Band minimum with Rashba spin–orbit coupling, in a hexagonal lattice with plane group p31m

A spin-½ particle in the infinite plane has H = p² + 0.8 p₁σy − 0.8 p₂σx + V, where p₁ and p₂ are the components of −i∇ along ∇x and across it (on the side of ∇y), and

V = −0.6 C₁ − 0.3 C₂
C₁ = sin(2x − y) − sin(x − 2y) − sin(x + y)
C₂ = sin(3x − 2y) + sin(3x − y) − sin(2x − 3y) − sin(2x + y) − sin(x − 3y) − sin(x + 2y)

The coordinates are the phases bᵢ·r of the cell's reciprocal basis, so ∇² = ∂x² + ∂x∂y + ∂y², with energies in units of ħ²b₁²/2m. Reciprocal vectors G = (h, j) have integer entries, and |G|² = h² + hj + j². Bound its least energy E₁ over all Bloch vectors.

Bounds are rounded outwards (lower ones down, upper ones up), and squared distances are rounded up. Percentages come from the printed numbers.

Term by term V ≥ −(0.6×3 + 0.3×6) = −3.6, and subdividing the cell proves V ≥ v = −2.41. First bound E₀, the least energy of p² + V, whose eigenfunction is positive and so fully symmetric.

function | t = p² | mean square
f₁ = 1 | 0 | 1
f₂ = cos x + cos y + cos(x − y) | 1 | 3/2
f₃ = cos(2x − y) + cos(x − 2y) + cos(x + y) | 3 | 3/2
f₄ = sin(2x − y) − sin(x − 2y) − sin(x + y) | 3 | 3/2
f₅ = cos 2x + cos 2y + cos(2x − 2y) | 4 | 3/2
f₆ = cos(3x − 2y) + cos(3x − y) + cos(2x − 3y) + cos(2x + y) + cos(x − 3y) + cos(x + 2y) | 7 | 3
f₇ = sin(3x − 2y) + sin(3x − y) − sin(2x − 3y) − sin(2x + y) − sin(x − 3y) − sin(x + 2y) | 7 | 3
f₈ = cos 3x + cos 3y + cos(3x − 3y) | 9 | 3/2
f₉ = cos(4x − 2y) + cos(2x − 4y) + cos(2x + 2y) | 12 | 3/2
f₁₀ = cos(4x − 3y) + cos(4x − y) + cos(3x − 4y) + cos(3x + y) + cos(x − 4y) + cos(x + 3y) | 13 | 3
f₁₁ = cos 4x + cos 4y + cos(4x − 4y) | 16 | 3/2
f₁₂ = cos(5x − 3y) + cos(5x − 2y) + cos(3x − 5y) + cos(3x + 2y) + cos(2x − 5y) + cos(2x + 3y) | 19 | 3

C₁f₁ = f₄
C₂f₁ = f₇
Vf₁ = −0.6 f₄ − 0.3 f₇
C₁f₄ = (3/2) f₁ − f₃ + f₈ − (1/2) f₉
C₂f₄ = f₂ − f₅ − (1/2) f₆ + (1/2) f₁₀ + f₁₁ − (1/2) f₁₂
Vf₄ = −0.9 f₁ − 0.3 f₂ + 0.6 f₃ + 0.3 f₅ + 0.15 f₆ − 0.6 f₈ + 0.3 f₉ − 0.15 f₁₀ − 0.3 f₁₁ + 0.15 f₁₂

Orthogonal to f₁ and f₄, p² + V ≥ t + v ≥ 1 − 2.41 = −1.41. So E = −1.434 is a lower bound if the Schur complement of p² + V − E on f₁ and f₄ is nonnegative. Each other function lowers that by at most the product of its couplings over t + v − E, which leaves [[a, b], [b, c]], with
a = 1.434 − 0.27/6.024 ≥ 1.3891
c = 6.651 − 0.135/0.024 − 0.54/2.024 − 0.135/3.024 − 0.0675/6.024 − 0.54/8.024 − 0.135/11.024 − 0.0675/12.024 − 0.135/15.024 − 0.0675/18.024 ≥ 0.6054
b = −0.9
As a > 0 and ac ≥ b², E₀ ≥ −1.434. From above, f₁ + u f₄ has energy (−1.8 u + 4.5 u²)/(1 + 1.5 u²), and u = 0.19 gives E₀ ≤ −0.170. More functions give −0.2333 ≤ E₀ ≤ −0.2332.

Without V the least energy is min [p² − 0.8 |p|] = −0.16, so E₁ ≥ −2.570. Multiplying the minimizing spinor plane wave by that eigenfunction gives E₁ ≤ E₀ − 0.16 ≤ −0.393. Completing squares, H = (p₁ + 0.4σy)² + (p₂ − 0.4σx)² − 0.32 + V. A gauge field, even a matrix one, can't bring the kinetic energy below that of the spinor's modulus, so this diamagnetic inequality gives E₁ ≥ E₀ − 0.32 ≥ −0.554. Or give a share s of p² to the spin terms and the rest to V, and add the two parts' least energies. These rows include the best of s = 0.1, 0.2, …, 0.9:

s | spin part ≥ | lattice part ≥ | E₁ ≥
0.2 | −0.800 | −0.299 | −1.099
0.4 | −0.400 | −0.411 | −0.811
0.6 | −0.267 | −0.619 | −0.886

V's symmetries, with the spin turned to match, and time reversal leave 1/12 of the zone, a triangle with corners Γ = (0, 0), M = (1/2, 0) and K = (1/3, 1/3). Keep 218 spinor waves, and use H ≥ p² − 0.8 |p| − 2.41 on the rest, with |p| ≥ |G| − max |k|, in a Schur complement at energy 0.4, to get a lower matrix. Cut the domain into cells, and let μ be the lower matrix's least eigenvalue at k, which is at most the lowest band there. For any point c, μ − |k − c|² is concave in k, so its least value at the corners bounds the whole cell. With rounded entries, eight triangles give E₁ ≥ −0.437:

corners | μ there | c | squared distance to c | least difference
Γ, (1/4, 0), (1/6, 1/6) | −0.316, −0.406, −0.414 | (0.19, 0.12) | 0.074, 0.011, 0.002 | −0.417
(1/6, 1/6), (1/3, 1/12), (1/4, 1/4) | −0.414, −0.425, −0.426 | (0.29, 0.17) | 0.016, 0.006, 0.005 | −0.431
(1/4, 0), (1/3, 1/12), (1/6, 1/6) | −0.406, −0.425, −0.414 | (0.29, 0.1) | 0.016, 0.002, 0.012 | −0.427
(1/4, 0), M, (1/3, 1/12) | −0.406, −0.419, −0.425 | (0.39, 0.02) | 0.023, 0.011, 0.004 | −0.430
(1/4, 1/4), (1/3, 1/12), K | −0.426, −0.425, −0.414 | (0.33, 0.19) | 0.006, 0.012, 0.022 | −0.437
(1/3, 1/12), (5/12, 1/6), (1/3, 5/24) | −0.425, −0.422, −0.424 | (0.36, 0.13) | 0.005, 0.007, 0.005 | −0.430
(1/3, 1/12), M, (5/12, 1/6) | −0.425, −0.419, −0.422 | (0.39, 0.1) | 0.005, 0.012, 0.007 | −0.431
(1/3, 5/24), (5/12, 1/6), K | −0.424, −0.422, −0.414 | (0.36, 0.22) | 0.002, 0.004, 0.011 | −0.426

Ritz's value at (1/4, 15/64), found by the bisection below, gives E₁ ≤ −0.425669. The slack is the distance to the best upper bound, as a share of E₀ − E₁ ≈ 0.192. Now bisect the worst cell repeatedly, each half keeping its parent's bound if that is better. Here the corner values and distances aren't rounded.

method | E₁ ≥ | slack | time
diamagnetic | −0.554 | 67% | –
sharing, s = 0.4 | −0.811 | 201% | –
one triangle | −0.459 | 17% | 64 ms
eight triangles | −0.4351 | 4.9% | 0.7 s
30 triangles | −0.42612 | 0.23% | 2.6 s
120 triangles | −0.425686 | 0.0089% | 10 s

So −0.425686 ≤ E₁ ≤ −0.425669. At Γ the band is at least −0.316, so the minimum isn't there. The spin terms gain between 1.20 and 1.21 times what they do without V. At other couplings:

spin–orbit terms times | E₀ − E₁ | without V | a near-best k
0.5 | [0.046, 0.047] | 0.040 | (0.15, 0.08)
1 | [0.192, 0.193] | 0.160 | (0.25, 0.23)
1.5 | [0.453, 0.454] | 0.360 | (0.22, 0.22)